Intermediate Hamiltonians for a charge screened by an exponential cloud

In the continuum in three dimensions, H = −½∇² + V(r) in atomic units, with V(r) = −(1/r + 0.02)e^(−0.04r). Bound the lowest level E with ℓ = 2 and with ℓ = 3, by splitting off a solvable Coulomb Hamiltonian H₀ and projecting the rest on N functions. Errors, in brackets, are relative to the binding energy.

Bounds are rounded outwards (lower ones down, upper ones up), and the Sturmians' κ and Z in the safe direction. Errors come from the printed numbers.

Write H = H₀ + W with W > 0. By Cauchy–Schwarz, W ≥ Σ|i⟩(B⁻¹)ᵢⱼ⟨j| for any N functions, where Bᵢⱼ = ⟨i|1/W|j⟩. Bazley takes H₀'s lowest eigenstates, so the levels are bounded below by those of an N×N matrix, but capped at the first level of H₀ that is left out. Ritz's upper bound uses ⟨i|W|j⟩ in place of B⁻¹. Integrals and eigenvalues are enclosed in interval arithmetic, and errors are measured from the middle of a validated node count's interval. The tables give that matrix's lowest eigenvalue, the cap, and the resulting bounds.

For ℓ = 2, −0.0360793216 < E < −0.0360793215, and the next level is between −0.01296353 and −0.01296351. The base potential −1/r leaves W = 1/r + (−1/r − 0.02)e^(−0.04r). H₀'s levels begin −1/18, −1/32 and −0.02, and its first two reduced radial functions are r³e^(−r/3) and (1 − r/12)r³e^(−r/4). In the first, ⟨1/W⟩ ≈ 51.348873, whose inverse 0.019474624 replaces ⟨W⟩ ≈ 0.0194810. For N = 2, with normalized functions, B ≈ [[51.34887, −0.8733770], [−0.8733770, 54.64438]] and B⁻¹ ≈ [[0.01947992, 0.0003113461], [0.0003113461, 0.01830512]].
N | matrix's lowest | cap | lower | Ritz | lower, next level
1 | −0.03608093 | −1/32 | −0.0360810 (0.0047%) | −0.0360745 (0.013%) | −0.0313 (141%)
2 | −0.036079826 | −0.02 | −0.03607983 (0.0014%) | −0.03607888 (0.0012%) | −0.0200 (54%)
3 | −0.036079593 | −1/72 | −0.03607960 (0.00077%) | −0.03607915 (0.00048%) | −0.01389 (7.1%)
4 | −0.036079515 | −1/98 | −0.03607952 (0.00055%) | −0.036079224 (0.00027%) | −0.01296410 (0.0045%)
6 | −0.036079461 | −1/162 | −0.03607947 (0.00041%) | −0.036079262 (0.00017%) | −0.01296395 (0.0033%)

Bound Coulomb states are not complete, but the Sturmians Sₙ, which are r³ e^(−κr) times Laguerre polynomials orthonormal in the weight 1/r, are. With a base −Z/r, they make H₀ + ½κ² diagonal, with entries κ(n + 3) − Z for n = 0, 1, …. Projecting W on Sₙ/r then proves E ≥ −½κ² if that diagonal plus B⁻¹ is positive, and no omitted entry is negative. Any Z ≥ 1 keeps W positive, and Z is taken about as large as the omitted entries allow. The Ritz column uses its own κ, at which −½κ² is its result. For N = 1, κ = 0.26956 and Z = 1.07 give the entries −0.26132 and 0.00824, and B⁻¹ ≈ 0.261339 lifts the first to 0.000019. For N = 2, κ = 0.268644 and Z = 1.34 give the entries −0.534068, −0.265424 and 0.00322. Then B ≈ [[1.8402819, 0.25639050], [0.25639050, 1.7216774]], and the sum [[0.02084001, −0.08263635], [−0.08263635, 0.3277110]] has determinant 7.3×10⁻⁷.
N | κ | Z | lower | Sturmian Ritz | time
1 | 0.26956 | 1.07 | −0.03634 (0.72%) | −0.0335 (7.1%) | 70 ms
2 | 0.268644 | 1.34 | −0.0360848 (0.015%) | −0.03590 (0.50%) | 0.1 s
3 | 0.26862408 | 1.61 | −0.03607945 (0.00036%) | −0.0360700 (0.026%) | 0.2 s
From below, three Sturmians beat the best result with six bound states.

For ℓ = 3, −0.0125653306 < E < −0.0125653305, and the next level is between −0.003273 and −0.003272. With the base −1/r, H₀'s levels begin −1/32, −0.02 and −1/72, and its first two reduced radial functions are r⁴e^(−r/4) and (1 − r/20)r⁴e^(−r/5). In the first, ⟨1/W⟩ ≈ 53.4707, whose inverse 0.0187018 replaces ⟨W⟩ ≈ 0.0187282. For N = 2, with normalized functions, B ≈ [[53.470650, −1.9316675], [−1.9316675, 59.224596]] and B⁻¹ ≈ [[0.01872391, 0.0006106985], [0.0006106985, 0.01690480]].
N | matrix's lowest | cap | lower | Ritz | lower, next level
1 | −0.0125482 | −0.02 | −0.0200 (59%) | −0.012521 (0.35%) | −0.0200 (511%)
2 | −0.012565471 | −1/72 | −0.0139 (11%) | −0.0125633 (0.016%) | −0.0139 (325%)
3 | −0.012565569 | −1/98 | −0.01256557 (0.0019%) | −0.01256469 (0.0051%) | −0.01021 (212%)
4 | −0.012565530 | −1/128 | −0.01256553 (0.0016%) | −0.01256498 (0.0028%) | −0.00782 (139%)
6 | −0.0125654805 | −0.005 | −0.01256549 (0.0013%) | −0.01256515 (0.0014%) | −0.00500 (53%)
The cap sets the lower bound on E at N = 1 and 2.

With Sturmians, the entries are κ(n + 4) − Z. For N = 1, κ = 0.2 and Z = 1 give the entries −0.2 and 0, and B⁻¹ ≈ 0.327952 lifts the first to 0.13. For N = 2, κ = 0.1667 and Z = 1 give the entries −0.3332, −0.1665 and 0.0002. Then B ≈ [[2.601324, 0.7851680], [0.7851680, 2.632445]], and the sum [[0.0892516, −0.126003], [−0.126003, 0.250957]] has determinant 0.0065.
N | κ | Z | lower | Sturmian Ritz | time
1 | 0.2 | 1 | −0.0200 (59%) | none found | 60 ms
2 | 0.1667 | 1 | −0.0139 (11%) | −0.0111 (12%) | 0.2 s
3 | 0.15869 | 1.11 | −0.012592 (0.21%) | −0.01226 (2.4%) | 0.3 s
4 | 0.158549 | 1.26 | −0.0125689 (0.028%) | −0.012508 (0.46%) | 0.4 s
6 | 0.15852678 | 1.58 | −0.012565370 (0.00031%) | −0.0125639 (0.011%) | 0.7 s
From below, six Sturmians beat the best result with six bound states.